Bose–Hubbard model on the kagome lattice at filling 1/3

Each site of the infinite kagome lattice (corner-sharing triangles) holds any number of bosons, n = b†b. A site has 4 neighbours.
H = −Σ_⟨ij⟩ K_ij + Σ u_i, with K_ij = b_i†b_j + h.c. and u = 2n(n − 1).
Bound e, the lowest energy per site at mean density ⟨n⟩ = 1/3.

Bounds and percentage ranges are rounded outwards (lower ends down, upper ends up). Gaps and other percentages come from the printed numbers.

Anderson's bound writes H as a sum of overlapping cluster Hamiltonians h, each at least its lowest level. A chemical potential handles the density: replacing u by v = u + 4n shifts e by 4/3. Each h conserves N = Σ n, so small N can be diagonalized (levels at or near the minimum are rounded down, to certified floors). For the tail of large N, h is bounded by a sum of one-site floors, since ±K_ij ≤ n_i + n_j.
A bond has h = −K₁₂ + ¼(v₁ + v₂). On |1, 1⟩, |2, 0⟩ (symmetrized) it is [2, −2; −2, 3]. For N = 0…2 the lowest levels are 0, −0.0001, 0.438. For whole n the floor is 0.5n² − 0.5n ≥ 0 on each end, so h ≥ 0 for all N. So e ≥ −4/3 + 2 × (−0.0001) ≥ −1.334.

For the star of bonds around a site, let h be 0.54u + 1.71n at the centre, plus the mean of 0.46u + 1.68n − 2K over its 4 neighbours. For N = 0…6 the lowest levels are 0, −0.125, −0.1253, −0.018, 0.193, 0.511, 0.939. For whole n the floor is 1.08n² − 1.37n ≥ 0.3n − 0.59 on the centre and 0.23n² − 0.31n ≥ 0.3n − 0.38 on each of 4 tips, so h ≥ 0.3N − 2.11, which is at least −0.01 from N = 7 on. The stars add up to H with u replaced by u + 3.39n, so e ≥ −1.13 − 0.1253 ≥ −1.256.

Trial states bound e from above. The best Gutzwiller product of one-site states that was found has probabilities P(0), P(1), … ≈ 0.693, 0.282, 0.024, 0.001, <0.001, … with |⟨b⟩| = 0.57. From its unrounded amplitudes, on-site energy 0.108 and hopping −1.287 give e ≤ −1.179. Products of clusters of 2 sites, holding 1/4 of the bonds, give −1.181. Those of 3 sites, holding 1/2 of the bonds, give −1.186.

In the table, a cluster's bonds first have equal weights within a class, each with its share of its ends. Then each u, n and bond gets its own weight. The chemical potential is optimized for every entry. Sectors up to the listed N are certified one by one, on symmetric states, which hold the lowest level by Perron–Frobenius. A double star is a bond and every bond that touches it. A star's rim is the bonds among its tips. 'With all neighbours' adds every adjacent site, and all bonds among them. Gaps from the reweighted bounds to −1.186 are relative to T = 1.29, the size of the hopping energy in the cluster product.
clusters | sites | N ≤ | states in the largest sector | e ≥ (equal) | e ≥ (reweighted) | gap | seconds
bonds | 2 | 24 | 13 | −1.334 | −1.334 | 11% | 0.05
triangles | 3 | 4 | 4 | −1.334 | −1.334 | 11% | 0.02
stars | 5 | 6 | 27 | −1.256 | −1.256 | 5.4% | 0.05
stars with their rims | 5 | 6 | 43 | −1.259 | −1.256 | 5.4% | 0.07
double stars | 7 | 10 | 1508 | −1.241 | −1.239 | 4.1% | 0.5
bonds with all neighbours | 7 | 10 | 1508 | −1.245 | −1.239 | 4.1% | 0.5
triangles with all neighbours | 9 | 15 | 18232 | −1.241 | −1.231 | 3.5% | 7

Once averaged over the lattice's symmetries, a state has the same ⟨n⟩, ⟨u⟩ and ⟨K⟩ throughout each class, and reweighting exploits that. The optimum of the equally weighted triangles with all neighbours has these uncertified averages:
part | averages | its best share of the class's u or K
α: 3 sites of degree 4 | ⟨n⟩ = 0.33, ⟨u⟩ = 0.069 | 0.78
β: 6 sites of degree 2 | ⟨n⟩ = 0.33, ⟨u⟩ = 0.048 | 0.22
3 bonds α–α | ⟨K⟩ = 0.63 | 0.48
6 bonds α–β | ⟨K⟩ = 0.65 | 0.52
3 bonds β–β | ⟨K⟩ = 0.66 | <0.01
After reweighting, ⟨u⟩ = 0.070 on sites and ⟨K⟩ = 0.65 on bonds. Leaving the weights of n, of u or of the bonds unoptimized gives −1.238, −1.237 or −1.240. With all weights free, also making equivalent sites agree on every P(n) up to n = 4 adds nothing visible. At the reweighted optimum (−1.231) the 9-site cluster has N = 3, and P(n) ≈ 0.684, 0.299, 0.017, <0.001, … on a site of degree 4, against 0.691, 0.285, 0.023, 0.001, <0.001, … in the cluster product. Thus −1.231 ≤ e ≤ −1.186, and the Gutzwiller bound is too high by 0.54% to 4.1% of T.

With the hopping scaled by s, using reweighted double stars:
s | e ≥ | Gutzwiller e ≤ | its largest |⟨b⟩|
1/4 | −0.285 | −0.254 | 0.53
1/2 | −0.595 | −0.548 | 0.55
3/4 | −0.914 | −0.860 | 0.56
5/4 | −1.566 | −1.503 | 0.57
3/2 | −1.895 | −1.829 | 0.57
2 | −2.555 | −2.485 | 0.57
As e is concave in s, the true hopping energy at s = 1 is at least (−2.555 + 1.186)/1 = −1.369 and at most (−1.186 + 0.285)/0.75 < −1.201.